Free energy of a mixed-spin Heisenberg cluster of five sites

Quantum spins a, c, d, e of size 2 and b of size 5/2 have H = ΣJ S·S′ = a·b + b·d + b·e − (c·d + c·e). With ħ and Boltzmann's constant 1, bound F = −T ln Z at T = 5.

Bounds are rounded outwards (lower ones down, upper ones up), and the gaps between them come from the printed numbers.

There are 5⁴ × 6 = 3750 states. With X = S(S + 1) = 6 and 35/4, the means mₙ of Hⁿ over them are m₁ = 0, m₂ = ΣJ²XX′/3 = (3×6×(35/4) + 2×6²)/3 = 153/2 and, with no triangles, m₃ = −ΣJ³XX′/6 = −(3×6×(35/4) − 2×6²)/6 = −57/4. Exact integer traces give the next ones as 688351/40, −144093/16, 940721167/160, −1892004793/320.

Adding angular momenta, b·(a + d + e) ≥ −35/2 and −c·(d + e) ≥ −8, so H ≥ −51/2. Likewise b·(a + d + e) ≤ 15 and −c·(d + e) ≤ 10, so H ≤ 25.

Z/3750 is the mean over the spectrum of φ(x) = exp(−(1/5)x), whose derivatives alternate in sign. A Gauss, Radau or Lobatto rule replaces the spectrum by a few weighted nodes with the same first K moments. It fixes none, one or both of those two ends as nodes, and the others are the roots of an orthogonal polynomial. By Hermite's remainder it overestimates Z if it has a node at −51/2, and otherwise underestimates it.
K = 2: Radau gives (2/19) φ(−51/2) + (17/19) φ(3) ≈ 17.265 + 0.491, so F ≥ −55.532.
   Radau gives 0.89095 φ(−153/50) + (153/1403) φ(25) ≈ 1.6430 + 0.0007, so F ≤ −43.632.
K = 3: Lobatto gives 0.058674 φ(−51/2) + 0.8800 φ(−8/187) + 0.06135 φ(25) ≈ 9.624 + 0.888 + 0.0004, so F ≥ −52.911.
   Gauss, from the roots of 102x² + 19x − 7803, gives 0.49468 φ(−8.8401) + 0.5053 φ(8.654) ≈ 2.898 + 0.090, so F ≤ −46.620.
K = 4: Radau, from the roots of 290190x² − 1876103x − 16409061, gives 0.026305 φ(−51/2) + 0.63814 φ(−4.9525) + 0.33555 φ(11.418) ≈ 4.315 + 1.718 + 0.034, so F ≥ −50.162.
   Radau, from the roots of 846330x² + 5834585x − 47372823, gives 0.324736 φ(−11.6845) + 0.64758 φ(4.7905) + 0.027686 φ(25) ≈ 3.3607 + 0.2484 + 0.0002, so F ≤ −47.565.
K = 5: Lobatto, from the roots of x² + 0.2323x − 56.26, gives 0.01692 φ(−51/2) + 0.4762 φ(−7.618) + 0.4890 φ(7.385) + 0.01791 φ(25) ≈ 2.775 + 2.185 + 0.112 + 0.0001, so F ≥ −49.267.
   Gauss, from the roots of x³ + 0.4148481x² − 224.8740x − 17.48588, gives 0.166483 φ(−15.1662) + 0.659790 φ(−0.0777495) + 0.173727 φ(14.8291) ≈ 3.457 + 0.670 + 0.009, so F ≤ −48.246.
K = 6: Radau, from the roots of x³ − 9.07484x² − 163.522x + 519.117, gives 0.010642 φ(−51/2) + 0.298912 φ(−10.7128) + 0.5840 φ(2.863) + 0.1064 φ(16.92) ≈ 1.7455 + 2.5471 + 0.3294 + 0.0036, so F ≥ −48.806.
   Radau, from the roots of x³ + 9.95537x² − 159.102x − 551.511, gives 0.101304 φ(−17.3070) + 0.5767 φ(−3.060) + 0.3107 φ(10.41) + 0.01131 φ(25) ≈ 3.2277 + 1.0635 + 0.0387 + 0.0001, so F ≤ −48.475.

Twenty traces took 8 s. Gaps are relative to −T ln 3750 − F, which is 7.48 at the last row's midpoint, and some odd K are skipped.
K | F ≥ | F ≤ | gap
6 | −48.806 | −48.475 | 4.4%
7 | −48.682 | −48.581 | 1.4%
8 | −48.640 | −48.613 | 0.36%
9 | −48.6297 | −48.6231 | 0.088%
10 | −48.6272 | −48.6257 | 0.020%
12 | −48.626504 | −48.626447 | 0.00076%
14 | −48.6264782 | −48.6264764 | 2.4×10⁻⁵%
For the lower bound at K = 6, the bond-by-bond floor −29 gives −48.942, and the floor −25.18 from a certified diagonalization gives −48.795.

The susceptibility has χT = tr M²e^(−H/T)/Z, with M = ΣSᶻ. The same rules bound that trace, on the spectrum weighted by M², and it is divided by the opposite bound on Z. The mean of M² over all states is ΣX/3 = 131/12, that of M²H is (2/9)ΣJXX′ = 19, and higher powers of H give 21319/24, 233687/80, 20104517/96, 244397539/320. With K = 12:
T | F ≥ | F ≤ | χT ≥ | χT ≤
20 | −166.507 | −166.506 | 10.058 | 10.059
10 | −86.123 | −86.122 | 9.470 | 9.471
5 | −48.627 | −48.626 | 9.242 | 9.243
5/2 | −33.62 | −33.59 | 10.20 | 10.36
5/4 | −28.70 | −28.35 | 8.65 | 14.84